Ground-state bootstrap of two planar rotors with gear-like coupling

The angles φⱼ have period 2π, and nⱼ = −i ∂/∂φⱼ has no cut-off. H = n₁² + n₂² + V, with
  V = 4 cos 2φ₁ − 3 cos(φ₁ + φ₂) + 4 cos 2φ₂.
Bound the ground energy E₀ on both sides.

Bounds are rounded outwards (lower ones down, upper ones up). Gaps and growth factors come from the printed numbers.

The ground state is invariant under (φ₁, φ₂) → (−φ₁, −φ₂), (φ₁, φ₂) → (φ₁ + π, φ₂ + π) and (φ₁, φ₂) → (φ₂, φ₁). For an angle θ, write i[H, θ] = 2κm with [θ, m] = i, and V′ = i[m, V]. The stationarity of m sin tθ is the recursion 2κt⟨m cos tθ m⟩ = ⟨V′ sin tθ⟩ − ½κt³⟨cos tθ⟩. For instance, at t = 1:
  θ = 2φ₁: κ = 4, m = 0.5n₁, V′ = −4 sin 2φ₁ + 1.5 sin(φ₁ + φ₂)
    ⟨m cos θ m⟩ = (−8 − 8⟨cos 2φ₁⟩ + 3⟨cos(φ₁ − φ₂)⟩ + 8⟨cos 4φ₁⟩ − 3⟨cos(3φ₁ + φ₂)⟩)/32
  θ = φ₁ + φ₂: κ = 2, m = 0.5n₁ + 0.5n₂, V′ = −4 sin 2φ₁ + 3 sin(φ₁ + φ₂) − 4 sin 2φ₂
    ⟨m cos θ m⟩ = 0.375 − 0.25⟨cos(φ₁ + φ₂)⟩ − ⟨cos(φ₁ − φ₂)⟩ + 0.5⟨cos(3φ₁ + φ₂)⟩ − 0.375⟨cos(2φ₁ + 2φ₂)⟩ + 0.5⟨cos(φ₁ + 3φ₂)⟩

For a real periodic F, H is the local energy ε = (H exp F)/exp F plus a positive form in the operators ∂ⱼ − ∂ⱼF. Take
  F = −0.6 cos 2φ₁ + 0.3 cos(φ₁ + φ₂) − 0.6 cos 2φ₂
  ∂₁F = 1.2 sin 2φ₁ − 0.3 sin(φ₁ + φ₂)
  ∂₂F = −0.3 sin(φ₁ + φ₂) + 1.2 sin 2φ₂
  ε = −1.53 + 1.6 cos 2φ₁ − 2.4 cos(φ₁ + φ₂) + 0.72 cos(φ₁ − φ₂) + 1.6 cos 2φ₂ + 0.72 cos 4φ₁ − 0.36 cos(3φ₁ + φ₂) + 0.09 cos(2φ₁ + 2φ₂) − 0.36 cos(φ₁ + 3φ₂) + 0.72 cos 4φ₂
A sum of squares proves ε ≥ −6.25, so E₀ ≥ −6.25. With more harmonics,
  F = −0.73 cos 2φ₁ + 0.31 cos(φ₁ + φ₂) − 0.04 cos(φ₁ − φ₂) − 0.73 cos 2φ₂ − 0.04 cos 4φ₁ − 0.04 cos 4φ₂
  ε = −2.2549 + 0.8464 cos 2φ₁ − 2.4968 cos(φ₁ + φ₂) + 0.8252 cos(φ₁ − φ₂) + 0.8464 cos 2φ₂ + 0.4258 cos 4φ₁ − 0.459 cos(3φ₁ + φ₂) + 0.108 cos(3φ₁ − φ₂) + 0.0961 cos(2φ₁ + 2φ₂) + 0.0016 cos(2φ₁ − 2φ₂) − 0.459 cos(φ₁ + 3φ₂) + 0.108 cos(φ₁ − 3φ₂) + 0.4258 cos 4φ₂ + 0.2336 cos 6φ₁ − 0.0496 cos(5φ₁ + φ₂) + 0.0064 cos(5φ₁ − φ₂) − 0.0496 cos(φ₁ + 5φ₂) + 0.0064 cos(φ₁ − 5φ₂) + 0.2336 cos 6φ₂ + 0.0128 cos 8φ₁ + 0.0128 cos 8φ₂
Now ε ≥ −5.75, so E₀ ≥ −5.75.

At level L, an operator O combines products of up to L of V's exponentials, and of up to L − 1 with one nⱼ. Every state has ⟨O†O⟩ ≥ 0, and the ground state is stationary and has ⟨O†[H, O]⟩ ≥ 0 too. The least and greatest ⟨H⟩ that they allow bound E₀, by exactly checked semidefinite duals. The gap is from the lower bound to the best trial energy, relative to the energy gained from V, −E₀ ≈ 5.36.

L | operators | lower, from ⟨O†O⟩ alone | lower | upper | gap | seconds
1 | 9 | −5.82 | −5.76 | none | 0.074 | 0.1
2 | 35 | −5.387 | −5.3701 | −0.25 | 0.0014 | 0.2
3 | 85 | −5.3656 | −5.362512 | −0.63 | 1.6×10⁻⁵ | 2

Trial states give E₀ ≤ −5.337 (a product state) and E₀ ≤ −5.362428 (all |nⱼ| ≤ 15). With constraints left out at level 2:

restriction | lower | distance from the best trial energy grows by
no exponential multiplies an nⱼ | −5.445 | ×11
only multiples of one term's angle | −5.392 | ×3.9
no product of two exponentials | −5.420 | ×7.5
no new operator uses 2φ₁ or 2φ₂ | −5.60 | ×31
no new operator uses φ₁ + φ₂ | −5.405 | ×5.5

The constraints bound other means too. The last two columns are uncertified.

mean of | certified at level 2, with ⟨H⟩ ≤ the trial energy | an optimum of ⟨O†O⟩ ≥ 0 at level 1 | product state
cos(φ₁ + φ₂) | [0.8275, 0.8361] | 0.84 | 0.82
cos 2φ₁ | [−0.6768, −0.6707] | −0.68 | −0.68
n₁² | [1.248, 1.280] | 1.06 | 1.28
n₁n₂ | [0.112, 0.133] | 0.12 | 0 within 10⁻⁴

Second-order perturbation theory gives −6.250, which is provably too low. The harmonic approximation min V + ½Σω, with min V ≈ −11 and ω ≈ 5.66, 6.63, gives −4.855, which is provably too high.